Spin conditions in density-matrix bounds: BeSi, (4e, 6o)

The bond length is set to 2.13 Å. H is the Coulomb Hamiltonian of 4 electrons in the 6 natural orbitals of a CASSCF/cc-pVDZ solution, averaged equally over ³A₂ and ¹A₁, with 7 inner orbitals (5 a₁, 1 b₁, 1 b₂) kept full. This finite model is defined by its integrals in double precision, and its lower bounds say nothing about the continuum.

Orbitals (C2v labels; main atomic weights):
1 (a₁): σ; Be 2s 43%, Si 3p 39%
2 (b₁), 3 (b₂): π; Si 3p 84%, Be 2p 16%
4 (a₁): σ*; Si 3p 47%, Be 2s 34%
5 (b₁), 6 (b₂): π*; Be 2p 80%, Si 3p 16%

The determinant Φ with occupations |211000⟩ and unpaired spins up lies at −303.4295 hartree. E is H's lowest triplet eigenvalue, in millihartree (mEh) from there, and −E will be called the correlation energy. How much does each way of imposing the spin tighten the lower bound, and can the bounds order the triplet and the singlet of this H?

Energy bounds are rounded outwards (lower ones down, upper ones up). The gaps and percentages that follow come from the printed numbers.

⟨H⟩ is linear in the one- and two-electron density matrices (the moments), so its minimum under conditions that every state obeys is a lower bound, here certified in interval arithmetic. The minimizing moments are called the optimum. With annihilators a, occupations n = a†a and their total N, ⟨B†B⟩ ≥ 0 for any linear combination B of monomials aa (D), a†a† (Q) or a†a (G). For aaa (T1) or a†aa (T2), the three-electron terms cancel in ⟨B†B + BB†⟩ ≥ 0. T2′ is ⟨B†B + CC†⟩ ≥ 0, where C is of type a†aa and B adds single annihilators to it.

Full CI (28 ³A₂ functions) gives a state Ψ with the leading weights |211000⟩ 0.886, |011200⟩ 0.050, |101110⟩ 0.017, |110101⟩ 0.017, |111100⟩ 0.0090, |011020⟩ 0.0065 and occupations 1.825, 0.976, 0.976, 0.149, 0.037, 0.037. Ψ proves E ≤ −52.817 and is numerically exact, so a lower bound's gap to that is its own slack. The lowest singlet (¹A₁, led by |220000⟩ 0.444, |202000⟩ 0.444) is at most −25.389 and the lowest quintet (⁵A₂, led by |111100⟩ 0.983, |100111⟩ 0.0090) is at most −2.0.

With only ⟨X(N − 4)⟩ = 0, for X = 1 or a†a, every spin is admitted. ⟨X(S_z − 1)⟩ = 0 admits every S ≥ 1. ⟨S²⟩ = 2 on spin-averaged moments admits mixtures, such as 2/3 singlet and 1/3 quintet (2/3×0 + 1/3×6 = 2). Those trial states give 2/3×(−25.389) + 1/3×(−2.0) ≈ −17.6, which is above E, so this mixture does no harm. One can also fix ⟨S²⟩ together with any S_z of the triplet. In the top component, S_z = 1, which is Ψ's and has 3 ↑ and 1 ↓ electrons, ⟨S₋S₊⟩ = 2 − 1×2 = 0, so ⟨XS₊⟩ = 0 as well.

Lower bounds on E, with gaps over the correlation energy:
imposed | moments | DQG | DQG+T1 | DQG+T1+T2′ | seconds | ⟨S²⟩ at DQG
no spin | 120 | −63.76 (21%) | −60.61 (15%) | −54.523 (3.2%) | 0.1/0.2/0.5 | 2.04
S², averaged | 120 | −63.69 (21%) | −60.61 (15%) | −54.332 (2.9%) | 0.1/0.2/0.5 | 2.00
S_z = 1 alone | 276 | −55.03 (4.2%) | −54.312 (2.8%) | −52.883 (0.12%) | 0.2/0.4/1.8 | 2.05
S², S_z = 0 | 276 | −62.44 (18%) | −59.77 (13%) | −53.997 (2.2%) | 0.2/0.4/1.8 | 2.00
S², S_z = 1, S₊ | 276 | −54.614 (3.4%) | −54.222 (2.7%) | −52.859 (0.080%) | 0.2/0.4/2.0 | 2.00

The top component closes 83% of the averaged DQG gap.

With S_z = 1 alone, the DQG optimum breaks ⟨XS₊⟩ = 0 for X = a†₄↓a₄↑.
term of XS₊ | Ψ | that optimum
a†₁↑a†₄↓a₄↑a₁↓ | −0.011 | −0.008
a†₂↑a†₄↓a₄↑a₂↓ | −0.002 | 0.001
a†₃↑a†₄↓a₄↑a₃↓ | −0.002 | 0.001
n₄↓ − n₄↑n₄↓ | 0.026 | 0.029
a†₄↓a†₅↑a₅↓a₄↑ | −0.005 | −0.005
a†₄↓a†₆↑a₆↓a₄↑ | −0.005 | −0.005
sum | 0.001 (0 before rounding) | 0.013

Even in the top component, the DQG optimum violates T1, for example on orbitals 1 [σ], 4 [σ*] and 5, 6 [π*]. Take B₁ = a₆↓a₆↑a₄↑, B₂ = a₅↓a₅↑a₄↑ and B₃ = a₄↑a₁↓a₁↑ (braces are anticommutators).
rounded mean of | Ψ | DQG
{B₁†, B₁} = n₄↑n₆↑n₆↓ + (1−n₄↑)(1−n₆↑)(1−n₆↓) = 1 − n₄↑ − n₆↑ − n₆↓ + n₄↑n₆↑ + n₄↑n₆↓ + n₆↑n₆↓ | 0.9077 | 0.9019
{B₂†, B₂} = n₄↑n₅↑n₅↓ + (1−n₄↑)(1−n₅↑)(1−n₅↓) | 0.9077 | 0.9019
{B₃†, B₃} = n₁↑n₁↓n₄↑ + (1−n₁↑)(1−n₁↓)(1−n₄↑) | 0.0132 | 0.0098
{B₁†, B₂} = [n₄↑ + (1−n₄↑)]a†₆↑a†₆↓a₅↓a₅↑ = a†₆↑a†₆↓a₅↓a₅↑ | 0.0065 | 0.0067
{B₁†, B₃} = [n₄↑ + (1−n₄↑)]a†₆↑a†₆↓a₁↓a₁↑ = a†₆↑a†₆↓a₁↓a₁↑ | −0.0757 | −0.0766
{B₂†, B₃} = [n₄↑ + (1−n₄↑)]a†₅↑a†₅↓a₁↓a₁↑ = a†₅↑a†₅↓a₁↓a₁↑ | −0.0757 | −0.0766
For B = B₁ + B₂ + 10B₃, the last column gives ⟨B†B + BB†⟩ = 0.9019 + 0.9019 + 100×0.0098 + 2×0.0067 − 20×0.0766 − 20×0.0766 = −0.2668, against 0.1204 in Ψ. Alone, this 3×3 block gives E ≥ −54.571, closing 2.4% of the gap.

There too, the DQG optimum violates T2, for example on orbitals 1 [σ], 2 [π], 4 [σ*] and 5 [π*]. Take B₁ = a†₁↓a₅↑a₄↑ and B₂ = a†₅↓a₅↑a₂↑.
rounded mean of | Ψ | DQG
{B₁†, B₁} = (1−n₁↓)n₄↑n₅↑ + n₁↓(1−n₄↑)(1−n₅↑) = n₁↓ − n₁↓n₄↑ − n₁↓n₅↑ + n₄↑n₅↑ | 0.8883 | 0.8839
{B₂†, B₂} = n₂↑n₅↑(1−n₅↓) + (1−n₂↑)(1−n₅↑)n₅↓ | 0.0029 | 0.0007
{B₁†, B₂} = [n₅↑ + (1−n₅↑)]a†₄↑a†₅↓a₂↑a₁↓ = a†₄↑a†₅↓a₂↑a₁↓ | −0.0492 | −0.0475
In the last column the cross term's size exceeds the Cauchy–Schwarz limit √(0.8839×0.0007) = 0.0249. For B = B₁ + 13B₂, ⟨B†B + BB†⟩ = 0.8839 + 169×0.0007 − 26×0.0475 = −0.2328, against 0.0992 in Ψ. Alone, this 2×2 block gives E ≥ −54.588, closing 1.4% of the gap.

With averaged moments, the DQG optimum violates T1, for example on orbitals 1 [σ], 4 [σ*] and 5 [π*]. Take B₁ = a₅↓a₅↑a₁↑ and B₂ = a₄↓a₄↑a₁↑.
rounded mean of | averaged Ψ | DQG
{B₁†, B₁} = n₁↑n₅↑n₅↓ + (1−n₁↑)(1−n₅↑)(1−n₅↓) = 1 − n₁↑ − n₅↑ − n₅↓ + n₁↑n₅↑ + n₁↑n₅↓ + n₅↑n₅↓ | 0.070 | 0.076
{B₂†, B₂} = n₁↑n₄↑n₄↓ + (1−n₁↑)(1−n₄↑)(1−n₄↓) | 0.013 | −0.001
{B₁†, B₂} = [n₁↑ + (1−n₁↑)]a†₅↑a†₅↓a₄↓a₄↑ = a†₅↑a†₅↓a₄↓a₄↑ | 0.018 | 0.028
The last column's −0.001 for B₂ is already impossible, and the cross term makes it worse. For B = B₁ − 2B₂, ⟨B†B + BB†⟩ = 0.076 − 4×0.001 − 4×0.028 = −0.040, against 0.050 in the averaged Ψ.

The singlet is bounded with averaged moments and ⟨S²⟩ = 0. With the top component's bounds and the two trial energies, that encloses its height above the triplet.
conditions | singlet ≥ | at least | at most
DQG | −34.21 | −34.21 − (−52.817) = 18.607 | −25.389 − (−54.614) = 29.225
DQG+T1 | −32.95 | −32.95 − (−52.817) = 19.867 | −25.389 − (−54.222) = 28.833
DQG+T1+T2′ | −26.932 | −26.932 − (−52.817) = 25.885 | −25.389 − (−52.859) = 27.470
DQG proves that the triplet is the lower of the two in these orbitals, and the last rung pins the splitting to a width of 1.585, or 5.8% of the trial energies' difference.